Bazley's bounds for Hooke's atom

Two electrons in ℝ³ have H = ½(p₁² + p₂² + r₁² + r₂²) + V in oscillator units, with V = 2/r at distance r. In atomic units that is ω = 1/4. E is the lowest level with relative angular momentum 3 (a triplet) and an unexcited centre of mass.

Bounds are rounded outwards (lower ones down, upper ones up). Gaps come from the printed numbers.

Write the state as f(r) times the free r³ exp(−r²/4). On f, H = 6 + K + V, and means ⟨…⟩ have the weight r⁸ exp(−r²/2). Here Krᵏ = k rᵏ − k(k + 7) rᵏ⁻², so Kr² = −18 + 2r² and Kr⁴ = −44r² + 4r⁴. ⟨Krᵏ⟩ = 0 and ⟨r⟩ = μ = (128/35)√(2/π) ≈ 2.917978 give ⟨r⁻¹⟩ = (1/8)μ, ⟨r²⟩ = 9, ⟨r³⟩ = 10μ, ⟨r⁴⟩ = 99, ⟨r⁵⟩ = 120μ, ⟨r⁶⟩ = 1287, ⟨r⁷⟩ = 1680μ, ⟨r⁸⟩ = 19305 and ⟨r⁹⟩ = 26880μ.

K has eigenfunctions f₀ = 1, f₁ = 1 − (1/9)r² and f₂ = 1 − (2/9)r² + (1/99)r⁴, at 0, 2 and 4, and ⟨f₁²⟩ = ⟨1 − (2/9)r² + (1/81)r⁴⟩ = 1 − 2 + 11/9 = 2/9 and ⟨f₂²⟩ = ⟨1 − (4/9)r² + (62/891)r⁴ − (4/891)r⁶ + (1/9801)r⁸⟩ = 1 − 4 + 62/9 − 52/9 + 65/33 = 8/99. If P projects on the first n, Schwarz's inequality gives Bazley's V ≥ P(PV⁻¹P)⁻¹P. K plus this smaller operator is an n × n matrix with all other levels untouched, so its levels are lower bounds. V⁻¹ = r/2 needs
⟨f₀|r|f₀⟩ = ⟨r⟩ = μ
⟨f₀|r|f₁⟩ = ⟨r − (1/9)r³⟩ = μ − (10/9)μ = −(1/9)μ
⟨f₁|r|f₁⟩ = ⟨r − (2/9)r³ + (1/81)r⁵⟩ = μ − (20/9)μ + (40/27)μ = (7/27)μ
⟨f₀|r|f₂⟩ = ⟨r − (2/9)r³ + (1/99)r⁵⟩ = μ − (20/9)μ + (40/33)μ = −(1/99)μ
⟨f₁|r|f₂⟩ = ⟨r − (1/3)r³ + (31/891)r⁵ − (1/891)r⁷⟩ = μ − (10/3)μ + (1240/297)μ − (560/297)μ = −(13/297)μ
⟨f₂|r|f₂⟩ = ⟨r − (4/9)r³ + (62/891)r⁵ − (4/891)r⁷ + (1/9801)r⁹⟩ = μ − (40/9)μ + (2480/297)μ − (2240/297)μ + (8960/3267)μ = (347/3267)μ.
Normalized, V⁻¹ ≈ [[1.459, −0.3439, −0.05184], [−0.3439, 1.702, −0.4766], [−0.05184, −0.4766, 1.918]], which is inverted before rounding.
n = 1 gives the level 2/(μ) ≈ 0.685 < 2, so E − 6 ≥ 0.685.
For n = 2, inverting and adding K gives [[0.720, 0.145], [0.145, 2.617]], with lowest eigenvalue 1.6685 − √(0.9485² + 0.145²) ≈ 0.709 < 4, so E − 6 ≥ 0.708.
For n = 3, inverting and adding K gives [[0.726, 0.164, 0.060], [0.164, 2.668, 0.170], [0.060, 0.170, 4.565]], with lowest eigenvalue 0.712 < 6, so E − 6 ≥ 0.711.

From above, ⟨1/r − (1/9)r⟩ = (1/8)μ − (1/9)μ = (1/72)μ and ⟨1/r − (2/9)r + (1/81)r³⟩ = (1/8)μ − (2/9)μ + (10/81)μ = (17/648)μ give the Ritz matrix [[0.7295, 0.1719], [0.1719, 2.6890]], with lowest eigenvalue 1.70925 − √(0.97975² + 0.1719²) ≈ 0.715. Here are the bounds on E − 6, with gaps relative to V's shift of this level, about 0.713.
n | lower | upper | gap
1 | 0.685 | 0.730 | 6.3%
2 | 0.7085 | 0.7146 | 0.86%
4 | 0.71275 | 0.71348 | 0.10%
8 | 0.713328 | 0.713399 | 0.010%
16 | 0.7133883 | 0.7133940 | 0.00080%
32 | 0.71339330 | 0.71339372 | 5.9×10⁻⁵%
Even functions miss the cusp f′(0)/f(0) = 1/4. Inner projections and Rayleigh–Ritz on 4 powers of r, odd ones included (10 ms), give 0.713393655 ≤ E − 6 ≤ 0.713393705. Altogether 6.713393655 ≤ E ≤ 6.713393705.